Four spin-½ fermions in a quartic double well, in one dimension

Four spin-½ fermions (ħ = m = 1) move in the continuum on the whole line, in the potential v(x) = 0.1x⁴ − 0.6x². They have the softened dipolar repulsion w(r) = 2/(r² + 1)^(3/2). E is the lowest singlet, and E′ the lowest triplet.

Bounds, including those on v, orbital energies and Onsager's cost, are rounded outwards (lower ones down, upper ones up). Gaps and the percentage recovered come from the printed numbers.

Cutting the line at ±5 with Neumann conditions can only lower E, and v ≥ 47.500 outside. With one, two, three or four particles out there, their repulsion dropped and the rest bounded as below, the energy is at least 0.534 + 47.500 = 48.034, −0.339 + 2 × 47.500 = 94.661, −0.322 + 3 × 47.500 = 142.178 or 4 × 47.500 = 190.000. So a lower bound for |x| < 5 holds on the whole line, up to 48.034.

Inside the cuts, orbitals 1 to 5 have energies of at least −0.322, −0.120, 0.766, 1.627, 2.690. Dropping w gives E ≥ −2 × 0.322 − 2 × 0.120 = −0.884.

Onsager: w is positive definite, so the four particles with countercharges 0.8, 0.9, 0.9 and 0.8 at −2, −1, 1 and 2 have energy ≥ 0, self-terms included. In place of their repulsion, v gains 0.8w(|x + 2|) + 0.9w(|x + 1|) + 0.9w(|x − 1|) + 0.8w(|x − 2|), at a cost of ½(4 + 0.8² + 0.9² + 0.9² + 0.8²)w(0) + 1.44w(1) + 0.81w(2) + 1.44w(3) + 0.64w(4) ≤ 8.173. The new levels inside the cuts give E ≥ 2 × 1.886 + 2 × 2.173 − 8.173 = −0.055, recovering 30% of w's effect (about 2.74).

A preliminary trial state gives E ≤ 1.87. Bazley's inequality w ≥ P[P(w + c)⁻¹P]⁻¹P − c holds for any projection P and shift c > 0. If P keeps the orbital products with energy under the cutoff 1.87 + 6c, all others stay at or above 1.87, and a finite matrix gives the bound. Projected singly, the pairs in the orbitals (1,1,2,2), even or odd under exchange, would trade means for harmonic means:
pair | number | ⟨w⟩ | 1/⟨1/(w + 0.3)⟩ − 0.3
(1,1) even | 1 | 0.689 | 0.342
(1,2) odd | 3 | 0.646 − 0.502 ≈ 0.144 | 0.105
(1,2) even | 1 | 0.646 + 0.502 ≈ 1.148 | 0.815
(2,2) even | 1 | 0.694 | 0.279
First order is about −0.884 + 0.689 + 3 × 0.144 + 1.148 + 0.694 ≈ 2.079. The cutoff 3.67 keeps 25 singlets and gives 1.739. The best trial state's main configurations in the first eight orbitals have these uncertified weights.
orbitals | energy | in that matrix's lowest state | in the best trial state
(1,1,2,2) | −2 × 0.322 − 2 × 0.120 = −0.884 | 0.9358 | 0.9187
(1,1,2,4) | −2 × 0.322 − 0.120 + 1.627 = 0.863 | 0.0147 | 0.0146
(1,2,2,3) | −0.322 − 2 × 0.120 + 0.766 = 0.204 | 0.0137 | 0.0119
(1,2,3,4) | −0.322 − 0.120 + 0.766 + 1.627 = 1.951 | 0.0070 | 0.0112
(2,2,3,3) | −2 × 0.120 + 2 × 0.766 = 1.292 | 0.0090 | 0.0099
(1,2,2,5) | −0.322 − 2 × 0.120 + 2.690 = 2.128 | 0.0069 | 0.0083
(1,1,3,3) | −2 × 0.322 + 2 × 0.766 = 0.888 | 0.0054 | 0.0077
all others | – | 0.0075 | 0.0177

Rayleigh–Ritz with walls at ±5 gives upper bounds, and gaps are relative to w's effect, 2.74.
c | cutoff | Neumann states | lower | upper | gap | time
0.3 | 3.67 | 25 | 1.73 | 1.90 | 6.2% | 90 ms
0.7 | 6.07 | 67 | 1.824 | 1.867 | 1.6% | 90 ms
1.5 | 10.87 | 223 | 1.8540 | 1.8590 | 0.18% | 0.22 s
3 | 19.87 | 905 | 1.85783 | 1.85817 | 0.012% | 1.0 s
So 1.85783 ≤ E ≤ 1.85817. The trial state has ⟨Σw⟩ ≈ 2.53 and largest natural occupations 1.957, 1.953, 0.056, 0.028.

The same method encloses the other states.
state | bound without w (inside the cuts) | main orbitals and weight | lower | upper | minus E
lowest triplet | 0.002 | (1,1,2,3), 88% | 2.52343 | 2.52383 | [0.66526, 0.66600]
lowest quintet | 1.951 | (1,2,3,4), 96% | 3.778993 | 3.779056 | [1.920823, 1.921226]
The ratio of the quintet's excitation energy to the triplet's lies in [2.8841, 2.8880].

Other repulsions give:
w | E | E′ − E
0.2/(r² + 1)^(3/2) | [−0.58776, −0.58773] | [0.86726, 0.86741]
0.5/(r² + 1)^(3/2) | [−0.15617, −0.15573] | [0.83752, 0.83847]
1/(r² + 1)^(3/2) | [0.5408, 0.5421] | [0.7825, 0.7850]
3/(r² + 1)^(3/2) | [3.0723, 3.0738] | [0.5483, 0.5521]